Second-order bounds on the spatial extent of H₂AlSH

H₂AlSH has a symmetric H₂Al–S unit in the yz plane, with z pointing from Al to S, and H′ turned about z by τ from the +y side. It has Al–H = 1.58 Å, Al–S = 2.20 Å, S–H′ = 1.35 Å, ∠HAlS = 118°, ∠AlSH′ = 95° and τ = 0°. Ĥ is the Coulomb Hamiltonian of 8 electrons (24 more are frozen) in 8 orbitals: 11a′² 12a′² 13a′² 3a″² of Hartree–Fock (RHF) in cc-pVDZ, and the lowest 4 of the 5 virtual combinations closest to the STO-3G space. Its rounded integrals define a finite-basis problem, not the continuum one. Energies are in Eh, with totals counted from E(RHF) = −641.228 Eh. The Fock levels are 11a′ −0.529 (47% on S), 12a′ −0.442 (63% on H), 13a′ −0.420 (63% on S), 3a″ −0.383 (94% on S), 4a″ 0.189 (94% on Al), 14a′ 0.304 (55% on Al), 15a′ 0.402 (47% on H′) and 16a′ 0.465 (71% on Al). Percentages are uncertified weights of orbitals on sets of like atoms and, below, of vectors in excitations i → a of the RHF determinant (only the largest are listed).

ψ is the lowest of 924 ¹A′ states (in Cs), and A is the spatial extent, Σr² over the 8 active electrons, about the centre of nuclear charge (in a₀²). Operators are projected on these states. Enclose ⟨A⟩ in ψ with a width quadratic in the error of the trial states φ: the normalized Møller–Plesset wavefunctions through a given order. A sharp floor under the second level may be used. Bounds are rounded outwards. Widths are taken from the printed bounds; other table entries, intermediate steps and diagnostics use unrounded values.

As exceptions, shares of the width and ratios quoted in the text come from the printed numbers. The bound s on the sine of φ's angle to ψ is rounded up.

The one-electron matrix of A has the rounded eigenvalues 5.98, 8.87, 9.1, 10.44, 11.69, 14.1, 19.99, 20.16. Filling the unrounded ones from either end with 4 pairs gives A₋ = 68.7 ≤ A ≤ A₊ = 131.9. The second ¹A′ level (89% 3a″ → 4a″), rounded down, is β = 0.307. A verified Cholesky factorization of Ĥ − β plus a rank-one term proves that only ψ lies below it (this step needs the whole matrix, and is not timed below). Let E and a be the means in φ, r = (Ĥ − E)φ, σ = ‖r‖ and f = (A − a)φ. By Temple and Eckart, the sine of φ's angle to ψ is at most s = σ/√(σ² + (β − E)²).

For x ⊥ φ, subtracting [Ĥ, |x⟩⟨φ| − |φ⟩⟨x|] from A leaves ⟨A⟩ unchanged since ψ is an eigenstate (the hypervirial theorem). In φ, the mean becomes a′ = a − 2⟨r, x⟩ and the spread ρ = ‖f − Kx‖, where K is Ĥ − E projected off φ. Splitting ψ along and across φ then puts ⟨A⟩ between a′ ∓ 2sρ + s²(A∓ − a′ ∓ 2σ‖x‖), and solving Kx ≈ f removes the term linear in s.

Order 3 has E = −0.0189 and σ = 0.007715, so s = 0.007715/√(0.007715² + 0.3259²) ≈ 0.0237. It has a = 106.0984, ‖f‖ = 6.527 and ⟨r, f⟩ = 0.00657. On f, K has mean 0.63729 and root mean square 0.65266, so the best multiple is x = (0.63729/0.65266²) f = 1.50 f, with ρ = 6.527×√(1 − (0.63729/0.65266)²) ≈ 1.41. With x minimizing ρ among m vectors f, Kf, …:
m | ms | ρ | ‖x‖ | a′ | 2sρ | lower | upper
0 | – | 6.53 | 0 | 106.0984 | 0.309 | 105.76 | 106.43
1 | 6 | 1.41 | 9.77 | 106.0787 | 0.0666 | 105.99 | 106.16
2 | 14 | 0.437 | 10.5 | 106.0748 | 0.0207 | 106.033 | 106.111
4 | 22 | 0.124 | 10.7 | 106.0729 | 0.00588 | 106.046 | 106.094
8 | 33 | 0.0203 | 10.7 | 106.0723 | 0.000960 | 106.050 | 106.088
16 | 54 | 0.000259 | 10.7 | 106.0721 | 1.22×10⁻⁵ | 106.051 | 106.087

At m = 8 the bounds are 106.0723 − 0.000960 − 0.000560×(37.37 + 0.17) and 106.0723 + 0.000960 + 0.000560×(25.83 + 0.17). The two terms in ρ are then 5.1% of the width, against 92% at m = 0. The last x is 48% 11a′ → 14a′, 13% 11a′ → 15a′ and 10% 12a′ → 15a′, and its largest contributions to a′ − a are −0.018 (11a′ → 14a′), 0.0051 (11a′ → 15a′) and 0.0031 (13a′ → 15a′).

Diagonalization gives 106.07177, from which these errors are counted. Each row uses the first m within 15% of its best width, and the last column divides its width by 0.146, the distance from RHF's 106.218 to the uncertified true 106.072 (A₋ or A₊ marks a bound no better than that):
φ | dimension | σ | s | error of a | of the last a′ | width at m = 0 | m used | lower | upper | relative width
RHF | 1 | 0.149 | 0.437 | 0.15 | 0.057 | 25 | 2 | 97 | 113 | 110
order 1 | 87 | 0.0461 | 0.141 | 0.12 | 0.0072 | 5.1 | 4 | 105.2 | 106.7 | 10
order 2 | 625 | 0.0179 | 0.0549 | 0.057 | 0.0014 | 1.8 | 8 | 105.95 | 106.16 | 1.4
order 3 | 913 | 0.00772 | 0.0237 | 0.027 | 0.00029 | 0.67 | 8 | 106.050 | 106.088 | 0.26
order 4 | 924 | 0.00354 | 0.0109 | 0.012 | 6.9×10⁻⁵ | 0.30 | 8 | 106.0670 | 106.0755 | 0.058
order 6 | 924 | 0.000812 | 0.00250 | 0.0023 | 4.2×10⁻⁶ | 0.066 | 16 | 106.07154 | 106.07194 | 0.0027

From order 1 to order 6, s falls 56-fold, the plain width 77-fold and the corrected one 3800-fold. The RHF value, 106.217698, is first excluded by order 2, and order 6 proves that correlation in this space lowers ⟨A⟩ by 0.14575 to 0.14616 a₀². Of the uncertified shift, −0.146, changes of occupation (chiefly 11a′ −0.008, 12a′ −0.010, 13a′ −0.010, 14a′ +0.014 and 15a′ +0.009) supply −0.071. The other −0.075 is off-diagonal, A_pq times the density matrix, with its largest terms from 11a′–14a′ (2×3.25×(−0.0163) ≈ −0.11), 11a′–15a′ (2×2.14×0.00846 ≈ 0.036) and 13a′–16a′ (2×1.42×(−0.00691) ≈ −0.020).

Changing Al–S from 2.20 Å, with new orbitals, order 6 gives:
Al–S | RHF | range | s | m | ρ | a′ | lower | upper
1.90 Å | 100.86 | [61.5, 124.8] | 0.0017 | 16 | 5.6×10⁻⁵ | 100.67831 | 100.67820 | 100.67838
2.60 Å | 113.93 | [78.6, 144.7] | 0.0050 | 16 | 0.00074 | 113.8577 | 113.8567 | 113.8585
3.00 Å | 128.25 | [90.1, 165.2] | 0.018 | 16 | 0.0025 | 128.102 | 128.090 | 128.114
3.50 Å | 151.1 | [109.1, 194.8] | 0.052 | 8 | 0.16 | 150.76 | 150.63 | 150.90

So ⟨A⟩ rises at each step from 1.90 Å to 3.50 Å.